Choosing moments to bound the energy of a six-site cluster with eight bonds in the Hubbard model

The six sites have one orbital each, and the eight bonds are 1–2–3–4–5–6, 2–5, 2–6 and 4–6. The Hamiltonian is H = −t Σ hᵢⱼ + U Σ nᵢ↑nᵢ↓, where hᵢⱼ = Σσ (c†ᵢσ cⱼσ + h.c.) hops along a bond. Here t = −1 and U = 3, so energies are in units of |t|.

E₀ is the lowest energy of this finite lattice model with eight electrons. Which of 10 families of constraints raise a lower bound on it most?

Bounds are rounded outwards (lower ones down, upper ones up). Unless stated otherwise, gaps and percentages come from the printed numbers.

The one-electron levels are −2.312, −1, −0.657, 0.309, 0.727 and 2.933, so eight free electrons close a shell below a gap of 0.418, at a total of −7.32. With the interaction, the best determinant found, which breaks spin symmetry with |n↑ − n↓| up to 0.79, gives E₀ ≤ 0.3804, and a numerical eigenvector of spin 0 over 225 determinants gives E₀ ≤ 0.1078. Their difference, 0.2726, serves as the correlation energy.

A ground state makes the matrix ⟨A†B⟩ positive semidefinite for A, B in any list of operators, and has ⟨A†(Σnᵢ − 8)⟩ = 0, so the least ⟨H⟩ under these conditions is a lower bound. The first list has 1, cᵢσ, nᵢ, nᵢ↑nᵢ↓, cᵢ↑cᵢ↓, the spins Sᵢ and their adjoints. Averaging over spin rotations and the symmetry (5↔6) leaves 86 unknown moments, and the bound is −1.3197. No state has the optimal moments found. They make site 2 empty, single and double with probabilities p₀ = 0.000, p₁ = 0.972 and p₂ = 0.028, for which Cauchy–Schwarz limits √(⟨h₁₂⟩² + ⟨h₂₃⟩² + ⟨h₂₅⟩² + ⟨h₂₆⟩²) to √(8p₁)(√p₀ + √p₂) = 0.47, yet they have √(1.690² + 0.759² + 0.530² + 0.530²) = 2.00.

At site 4 the equations of motion are
  [c₄↑, H] = c₃↑ + c₅↑ + c₆↑ + 3n₄↓c₄↑,
  [n₄↓c₄↑, H] = 3n₄↓c₄↑ + (n₄↓c₃↑ − S⁻₄c₃↓ + c†₃↓c₄↑c₄↓) + (n₄↓c₅↑ − S⁻₄c₅↓ + c†₅↓c₄↑c₄↓) + (n₄↓c₆↑ − S⁻₄c₆↓ + c†₆↓c₄↑c₄↓).
They suggest some of these 10 candidates, each taken together with adjoints, spin-rotated images and i ↔ j:
- Hubbard operators: nᵢ↓cᵢ↑ on the 6 sites
- bond hops: c†ᵢσ cⱼσ′ on the 8 bonds
- bond pairs: cᵢσ cⱼσ′ on the 8 bonds
- spin-dressed electrons: Sᶻᵢcⱼ↑ + S⁻ᵢcⱼ↓ on the 8 bonds
- charge-dressed electrons: nᵢcⱼ↑ on the 8 bonds
- spin-3/2 operators: S⁺ᵢcⱼ↓ on the 8 bonds
- exchange operators: Sᵢ·Sⱼ on the 8 bonds
- distant spin dressings: Sᶻᵢcₖ↑ + S⁻ᵢcₖ↓ on the 6 pairs i, k two bonds apart
- three-site operators: the spin-½ parts of c†cc, one factor per site, on the 12 connected triples
- three-site density matrices: ρ ⪰ 0 on the 12 connected triples

Each round tries every candidate left. The table gives the share of the remaining gap that it closes, and the best is kept. A row ends when its family is kept. We stop after six rounds. Figures for sets whose bounds aren't printed use unrounded values.

candidate | round 1 | round 2 | round 3 | round 4 | round 5 | round 6
Hubbard operators | 61%
bond hops | 48% | 18% | 2% | 23% | 6% | 11%
bond pairs | 24% | 0.2% | <0.1% | 10% | 5% | 2%
spin-dressed electrons | 0% | 71%
charge-dressed electrons | 21% | 43% | 26% | 75%
spin-3/2 operators | 0% | 0% | 12% | 0.2% | 0% | 0%
exchange operators | 0% | 0% | <0.1% | 1% | 3% | 1%
distant spin dressings | 0% | 48% | 53% | 65% | 68%
three-site operators | 3% | 33% | 70%
three-site density matrices | 58% | 59% | 35% | 44% | 17% | 20%

round | added | moments | largest block | seconds for the kept set | E₀ ≥ | gap/correlation energy
1 | Hubbard operators | 118 | 10 | 0.02 | −0.4532 | 206%
2 | spin-dressed electrons | 244 | 21 | 0.06 | −0.0556 | 60%
3 | three-site operators | 1070 | 63 | 1.6 | 0.0586 | 18%
4 | charge-dressed electrons | 1165 | 74 | 2.2 | 0.0954 | 4.5%
5 | distant spin dressings | 1347 | 82 | 3.8 | 0.1038 | 1.5%
6 | three-site density matrices | 1573 | 82 | 5.2 | 0.1046 | 1.2%

The spin-dressed electrons work together with the Hubbard operators: they raise the bound by under 0.001 in round 1, but by 0.3976 in round 2. Once the spin-dressed electrons are in, the gain from three-site density matrices falls from 0.333 to 0.057. Leaving one family out of the final set multiplies its gap by 16 (Hubbard operators), 6.1 (spin-dressed electrons), 12 (three-site operators), 3.6 (charge-dressed electrons), 3.2 (distant spin dressings) and 1.25 (three-site density matrices).

Here are some uncertified moments of the optima found, beside the symmetry-averaged trial state's. Spin correlations are left out where the energy needn't fix them yet.

moment | round 1 | round 2 | round 6 | trial state
⟨n₁⟩ | 1.303 | 1.281 | 1.317 | 1.320
⟨n₂⟩ | 1.293 | 1.314 | 1.353 | 1.355
⟨n₃⟩ | 1.270 | 1.253 | 1.195 | 1.190
⟨n₄⟩ | 1.344 | 1.369 | 1.424 | 1.427
⟨n₅⟩ | 1.395 | 1.392 | 1.356 | 1.354
⟨n₁↑n₁↓⟩ | 0.312 | 0.296 | 0.329 | 0.332
⟨n₂↑n₂↓⟩ | 0.332 | 0.375 | 0.414 | 0.417
⟨n₃↑n₃↓⟩ | 0.281 | 0.274 | 0.224 | 0.219
⟨n₄↑n₄↓⟩ | 0.367 | 0.405 | 0.462 | 0.466
⟨n₅↑n₅↓⟩ | 0.422 | 0.435 | 0.411 | 0.409
⟨h₁₂⟩ | −1.127 | −1.015 | −0.973 | −0.971
⟨h₂₃⟩ | −0.677 | −0.831 | −0.939 | −0.955
⟨h₂₅⟩ | −0.655 | −0.629 | −0.543 | −0.534
⟨h₃₄⟩ | −0.842 | −0.589 | −0.383 | −0.367
⟨h₄₅⟩ | −0.852 | −0.927 | −1.023 | −1.032
⟨S₁·S₂⟩ | – | −0.111 | −0.083 | −0.081
⟨S₂·S₃⟩ | – | −0.182 | −0.190 | −0.199
⟨S₂·S₅⟩ | – | −0.074 | −0.046 | −0.045
⟨S₃·S₄⟩ | – | −0.133 | −0.095 | −0.098

The mean occupations per one-electron orbital, each rounded on its own, are:

level | round 1 | round 2 | round 6 | trial state
−2.312 | 1.998 | 1.984 | 1.971 | 1.972
−1.000 | 1.996 | 1.976 | 1.966 | 1.966
−0.657 | 1.981 | 1.946 | 1.952 | 1.951
0.309 | 1.206 | 1.282 | 1.246 | 1.246
0.727 | 0.780 | 0.751 | 0.799 | 0.800
2.933 | 0.039 | 0.062 | 0.065 | 0.065

With the multipliers checked in interval arithmetic, the families kept give 0.1046 ≤ E₀ ≤ 0.1078. For other values of U, here is the bracket with the first list and Hubbard operators, and the share of it that one more family closes.

U | −8 | −2 | 1 | 2 | 4 | 8 | 16
E₀ ≤ | −34.309 | −13.244 | −4.639 | −2.187 | 2.332 | 10.878 | 27.326
E₀ ≥ | −34.809 | −13.489 | −4.822 | −2.609 | 1.670 | 9.987 | 26.262
bond hops | 0% | 3% | 24% | 18% | 18% | 21% | 24%
bond pairs | 0% | 0% | 0.3% | 0.4% | 0.1% | <0.1% | 0.2%
spin-dressed electrons | 13% | 35% | 77% | 71% | 71% | 70% | 69%
charge-dressed electrons | 34% | 44% | 48% | 42% | 44% | 47% | 52%
spin-3/2 operators | 0% | 0% | 0% | 0% | 0% | 0% | 0%
exchange operators | 0% | 0% | 0% | 0% | 0% | 0% | 0%
distant spin dressings | 13% | 38% | 50% | 46% | 48% | 42% | 32%
three-site operators | 18% | 42% | 41% | 33% | 33% | 32% | 29%
three-site density matrices | 44% | 37% | 61% | 59% | 61% | 64% | 67%